Is the CCSD density matrix that of any state? Chloramine (H₂NCl) with N–Cl at 2.1 Å, (12e, 9o)

The model geometry is Cs, with these bond lengths in Å: N–Cl 1.75; each N–H 1.02. Angles: H1–N–H2 105°, H1–N–Cl 104°. From there N–Cl is set to 2.1 Å, the pieces moving rigidly. H is the Coulomb Hamiltonian of 12 electrons in the 9 natural orbitals of a ¹A′ CASSCF/cc-pVDZ solution, with 7 inner orbitals (6 a′, 1 a″) kept full. This finite model is defined by its integrals in double precision, and its lower bounds say nothing about the continuum.

Orbitals (Cs labels; main atomic weights):
1 (a″): Cl 3p
2 (a′): Cl 3s
3 (a′): on N; N 2s 66%, N 2p 23%
4 (a′): σ(N–H); N 2p 58%, H 1s 32%
5 (a″): σ(N–H); N 2p 60%, H 1s 38%
6 (a′): σ(N–Cl); Cl 3p 55%, N 2p 44%
7 (a′): σ*(N–Cl); N 2p 52%, Cl 3p 42%
8 (a″): σ*(N–H); H 1s 59%, N 2p 35%
9 (a′): σ*(N–H); H 1s 54%, N 2p 18%, non-valence 11%

The determinant Φ with occupations |222222000⟩ lies at −515.0344 hartree. E is H's lowest singlet eigenvalue, in millihartree (mEh) from there, and −E will be called the correlation energy. Which positivity conditions do the CCSD moments break, and does that take the CCSD energy below E?

Energy bounds are rounded outwards (lower ones down, upper ones up), and the Hartree–Fock, MP2, CCSD and CCSD(T) energies towards E. The bounds' gaps, and the percentages that follow, come from the printed numbers.

⟨H⟩ is linear in the one- and two-electron density matrices (the moments), so its minimum under conditions that every state obeys is a lower bound, here certified in interval arithmetic. The minimizing moments are called the optimum. With annihilators a, occupations n = a†a and their total N, ⟨B†B⟩ ≥ 0 for any linear combination B of monomials aa (D), a†a† (Q) or a†a (G). For aaa (T1) or a†aa (T2), the three-electron terms cancel in ⟨B†B + BB†⟩ ≥ 0. The moments are spin-invariant, and obey the sum rules ⟨X(N − 12)⟩ = ⟨XS_z⟩ = 0 for X = 1 or a†a.

Full CI (1,292 ¹A′ functions) gives a state Ψ with the leading weights |222222000⟩ 0.916, |222220200⟩ 0.055, |222112011⟩ 0.0077, |222202020⟩ 0.0047, |222022002⟩ 0.0042, |222121101⟩ 0.0029. Ψ proves E ≤ −104.513 and is numerically exact, so a lower bound's gap to that is its own slack. MP2, CCSD (iterated from the CISD amplitudes) and CCSD(T) are floating-point values for the same H, on the restricted Hartree–Fock solution that Φ relaxes to. Its HOMO–LUMO gap is 0.54 hartree. In mEh from Φ, it lies at −1.448, MP2 at −80.325, CCSD at −103.186 and CCSD(T) at −104.208.

The CCSD moments are symmetrized matrix elements between its left (Λ) and right states. They obey the sum rules and give its energy, but since the two states differ, squares need not be positive. Like the optima, they are uncertified. In this selection, n with no arrow counts both spins, and S is an orbital's spin.
rounded mean of | Ψ | CCSD | DQG+T1+T2 | DQG
n₁ | 2.000 | 2.000 | 2.000 | 2.000
n₂ | 1.999 | 1.999 | 1.999 | 1.999
n₃ | 1.995 | 1.995 | 1.995 | 1.988
n₄ | 1.977 | 1.978 | 1.977 | 1.973
n₅ | 1.976 | 1.976 | 1.975 | 1.972
n₆ | 1.880 | 1.885 | 1.880 | 1.875
n₇ | 0.125 | 0.119 | 0.125 | 0.138
n₈ | 0.024 | 0.024 | 0.025 | 0.028
n₉ | 0.024 | 0.023 | 0.024 | 0.027
a†₇↑a†₇↓a₆↓a₆↑ | −0.229 | −0.226 | −0.229 | −0.233
a†₈↑a†₈↓a₅↓a₅↑ | −0.071 | −0.071 | −0.072 | −0.074
a†₉↑a†₉↓a₄↓a₄↑ | −0.068 | −0.068 | −0.068 | −0.076
S₅·S₈ | −0.005 | −0.005 | −0.005 | −0.004
S₄·S₅ | −0.005 | −0.005 | −0.005 | −0.005

An eigenvalue is the least value of a condition's mean square over B with coefficients of norm 1. For the CCSD moments:
condition | eigenvalue | its operator B
D | −0.00009 | 0.61 a₉↓a₉↑ + 0.60 a₈↓a₈↑ + 0.30 a₉↓a₇↑ − 0.30 a₉↑a₇↓ − 0.28 a₇↓a₇↑ + …
Q | −0.00013 | 0.82 a†₆↑a†₆↓ − 0.42 a†₄↑a†₄↓ − 0.27 a†₅↑a†₅↓ + 0.19 a†₇↑a†₇↓ + …
G | −0.00021 | 0.41 a†₅↑a₈↑ + 0.41 a†₅↓a₈↓ − 0.40 a†₄↑a₉↑ − 0.40 a†₄↓a₉↓ + 0.40 a†₆↑a₇↑ + …
T1 | −0.00007 | 0.61 a₈↑a₇↓a₃↑ − 0.60 a₈↓a₇↑a₃↑ + 0.23 a₉↑a₈↓a₃↑ − 0.21 a₉↓a₈↑a₃↑ + 0.20 a₉↓a₉↑a₅↑ + …
T2 | −0.00035 | 0.54 n₇↓a₇↑ − 0.43 n₆↓a₇↑ − 0.36 n₆↑a₇↑ + 0.32 a†₇↓a₆↓a₆↑ + 0.14 a†₄↑a₉↑a₆↑ + …

CCSD violates D, for example on orbitals 4, 5 [σ(N–H)] and 8, 9 [σ*(N–H)]. Take B₁ = a₅↓a₄↑, B₂ = a₅↑a₄↓ and B₃ = a₉↓a₈↑.
rounded mean of | Ψ | CCSD
B₁†B₁ = n₄↑n₅↓ | 0.980379 | 0.980794
B₂†B₂ = n₄↓n₅↑ | 0.980379 | 0.980794
B₃†B₃ = n₈↑n₉↓ | 0.003946 | 0.003773
B₁†B₂ = a†₄↑a†₅↓a₅↑a₄↓ | −0.003357 | −0.003384
B₁†B₃ = a†₄↑a†₅↓a₉↓a₈↑ | 0.031987 | 0.032041
B₂†B₃ = a†₄↓a†₅↑a₉↓a₈↑ | −0.052265 | −0.052051
For B = 2B₁ − 3B₂ − 57B₃, the last column gives ⟨B†B⟩ = 4×0.980794 + 9×0.980794 + 3249×0.003773 + 12×0.003384 − 228×0.032041 − 342×0.052051 = −0.057383, against 0.438099 in Ψ.

CCSD violates Q, for example on orbitals 6 [σ(N–Cl)] and 7 [σ*(N–Cl)]. Take B₁ = a†₇↑a†₇↓ and B₂ = a†₆↑a†₆↓.
rounded mean of | Ψ | CCSD
B₁†B₁ = (1−n₇↑)(1−n₇↓) = 1 − n₇↑ − n₇↓ + n₇↑n₇↓ | 0.93427 | 0.93705
B₂†B₂ = (1−n₆↑)(1−n₆↓) = 1 − n₆↑ − n₆↓ + n₆↑n₆↓ | 0.05668 | 0.05425
B₁†B₂ = a₇↓a₇↑a†₆↑a†₆↓ = a†₆↑a†₆↓a₇↓a₇↑ | −0.22929 | −0.22563
In the last column the cross term's size exceeds the Cauchy–Schwarz limit √(0.93705×0.05425) = 0.22547. For B = 4B₁ + 17B₂, ⟨B†B⟩ = 16×0.93705 + 289×0.05425 − 136×0.22563 = −0.01463, against 0.14540 in Ψ.

CCSD violates G, for example on orbitals 5 [σ(N–H)], 6 [σ(N–Cl)], 7 [σ*(N–Cl)] and 8 [σ*(N–H)]. Take B₁ = a†₇↑a₅↓ and B₂ = a†₆↑a₈↓.
rounded mean of | Ψ | CCSD
B₁†B₁ = n₅↓(1−n₇↑) = n₅↓ − n₅↓n₇↑ | 0.92755 | 0.92959
B₂†B₂ = (1−n₆↑)n₈↓ = n₈↓ − n₆↑n₈↓ | 0.00182 | 0.00093
B₁†B₂ = a†₅↓a₇↑a†₆↑a₈↓ = a†₅↓a†₆↑a₈↓a₇↑ | −0.03097 | −0.02997
In the last column the cross term's size exceeds the Cauchy–Schwarz limit √(0.92959×0.00093) = 0.02940. For B = B₁ + 28B₂, ⟨B†B⟩ = 0.92959 + 784×0.00093 − 56×0.02997 = −0.01961, against 0.62011 in Ψ.

CCSD violates T1, for example on orbitals 1 [Cl 3p], 3 [on N], 5 [σ(N–H)], 6 [σ(N–Cl)], 7 [σ*(N–Cl)] and 8 [σ*(N–H)]. Take B₁ = a₅↑a₃↑a₁↑, B₂ = a₆↑a₅↑a₁↑ and B₃ = a₈↑a₇↑a₁↑ (braces are anticommutators).
rounded mean of | Ψ | CCSD
{B₁†, B₁} = n₁↑n₃↑n₅↑ + (1−n₁↑)(1−n₃↑)(1−n₅↑) = 1 − n₁↑ − n₃↑ − n₅↑ + n₁↑n₃↑ + n₁↑n₅↑ + n₃↑n₅↑ | 0.985265 | 0.985648
{B₂†, B₂} = n₁↑n₅↑n₆↑ + (1−n₁↑)(1−n₅↑)(1−n₆↑) | 0.928933 | 0.930917
{B₃†, B₃} = n₁↑n₇↑n₈↑ + (1−n₁↑)(1−n₇↑)(1−n₈↑) | 0.001235 | 0.000302
{B₁†, B₂} = −[n₁↑n₅↑ − (1−n₁↑)(1−n₅↑)]a†₃↑a₆↑ = (1 − n₁↑ − n₅↑)a†₃↑a₆↑ | 0.000095 | 0.000135
{B₁†, B₃} = [n₁↑ + (1−n₁↑)]a†₃↑a†₅↑a₈↑a₇↑ = a†₃↑a†₅↑a₈↑a₇↑ | −0.004193 | −0.003889
{B₂†, B₃} = [n₁↑ + (1−n₁↑)]a†₅↑a†₆↑a₈↑a₇↑ = a†₅↑a†₆↑a₈↑a₇↑ | −0.018011 | −0.016827
For B = B₁ + 3B₂ + 157B₃, the last column gives ⟨B†B + BB†⟩ = 0.985648 + 9×0.930917 + 24649×0.000302 + 6×0.000135 − 314×0.003889 − 942×0.016827 = −0.263471, against 21.504783 in Ψ.

CCSD violates T2, for example on orbitals 1 [Cl 3p], 6 [σ(N–Cl)] and 7 [σ*(N–Cl)]. Take B₁ = n₁↓a₁↑, B₂ = n₆↑a₁↑, B₃ = a†₁↓a₇↓a₇↑ and B₄ = a†₁↓a₆↓a₆↑, with {B₂†, B₃} = 0.
rounded mean of | Ψ | CCSD
{B₁†, B₁} = n₁↑n₁↓ + (1−n₁↑)n₁↓ = n₁↓ | 0.99983 | 0.99986
{B₂†, B₂} = n₁↑n₆↑ + (1−n₁↑)n₆↑ | 0.94018 | 0.94272
{B₃†, B₃} = (1−n₁↓)n₇↑n₇↓ + n₁↓(1−n₇↑)(1−n₇↓) | 0.93444 | 0.93719
{B₄†, B₄} = (1−n₁↓)n₆↑n₆↓ + n₁↓(1−n₆↑)(1−n₆↓) | 0.05685 | 0.05439
{B₁†, B₂} = n₁↑n₁↓n₆↑ + (1−n₁↑)n₁↓n₆↑ = n₁↓n₆↑ | 0.94000 | 0.94258
{B₁†, B₃} = a†₁↑a†₁↓a₁↓a†₁↓a₇↓a₇↑ = a†₁↑a†₁↓a₇↓a₇↑ | −0.01206 | −0.01125
{B₁†, B₄} = a†₁↑a†₁↓a₁↓a†₁↓a₆↓a₆↑ = a†₁↑a†₁↓a₆↓a₆↑ | 0.00301 | 0.00271
{B₂†, B₄} = a†₁↓a₆↓a₆↑a†₁↑a†₆↑a₆↑ = −a†₁↑a†₁↓a₆↓a₆↑ | −0.00301 | −0.00271
{B₃†, B₄} = [(1−n₁↓) + n₁↓]a†₇↑a†₇↓a₆↓a₆↑ = a†₇↑a†₇↓a₆↓a₆↑ | −0.22929 | −0.22563
For B = B₁ − B₂ − 5B₃ − 21B₄, the last column gives ⟨B†B + BB†⟩ = 0.99986 + 0.94272 + 25×0.93719 + 441×0.05439 − 2×0.94258 + 10×0.01125 − 42×0.00271 − 42×0.00271 − 210×0.22563 = −0.02428, against 0.20872 in Ψ.

The lower bounds L are:
conditions | L | gap over −E | seconds
DQ | −415.626 | 298% | 0.4
DQG | −113.500 | 8.6% | 0.6
DQG+T1 | −108.579 | 3.9% | 1.9
DQG+T1+T2 | −104.776 | 0.25% | 16
Each comes with an identity ⟨H⟩ − L = a sum of squares, which holds for any moments that obey the sum rules. Split by condition, the certificates found give, in mEh:
certificate | moments | D | Q | G | T1 | T2 | rounding | ⟨H⟩ − L
DQ | Ψ | 74.316 | 236.796 | – | – | – | 0.001 | 311.113
DQ | CCSD | 75.164 | 237.276 | – | – | – | 0.000 | 312.440
DQG | Ψ | 0.433 | 2.207 | 6.346 | – | – | 0.001 | 8.987
DQG | CCSD | 0.434 | 2.386 | 7.495 | – | – | −0.001 | 10.314
DQG+T1 | Ψ | 0.035 | 0.719 | 1.421 | 1.890 | – | 0.001 | 4.066
DQG+T1 | CCSD | 0.044 | 0.759 | 2.777 | 1.814 | – | −0.001 | 5.393
DQG+T1+T2 | Ψ | 0.000 | 0.004 | 0.047 | 0.000 | 0.211 | 0.001 | 0.263
DQG+T1+T2 | CCSD | 0.000 | 0.028 | 0.215 | 0.000 | 1.347 | 0.000 | 1.590

CCSD is at least 1.327 mEh above E (about 1.3% of −E), although no state has its moments. CCSD(T) is at least 0.305 mEh above E (about 0.29% of −E). MP2 is at least 24.188 mEh above E (about 23% of −E).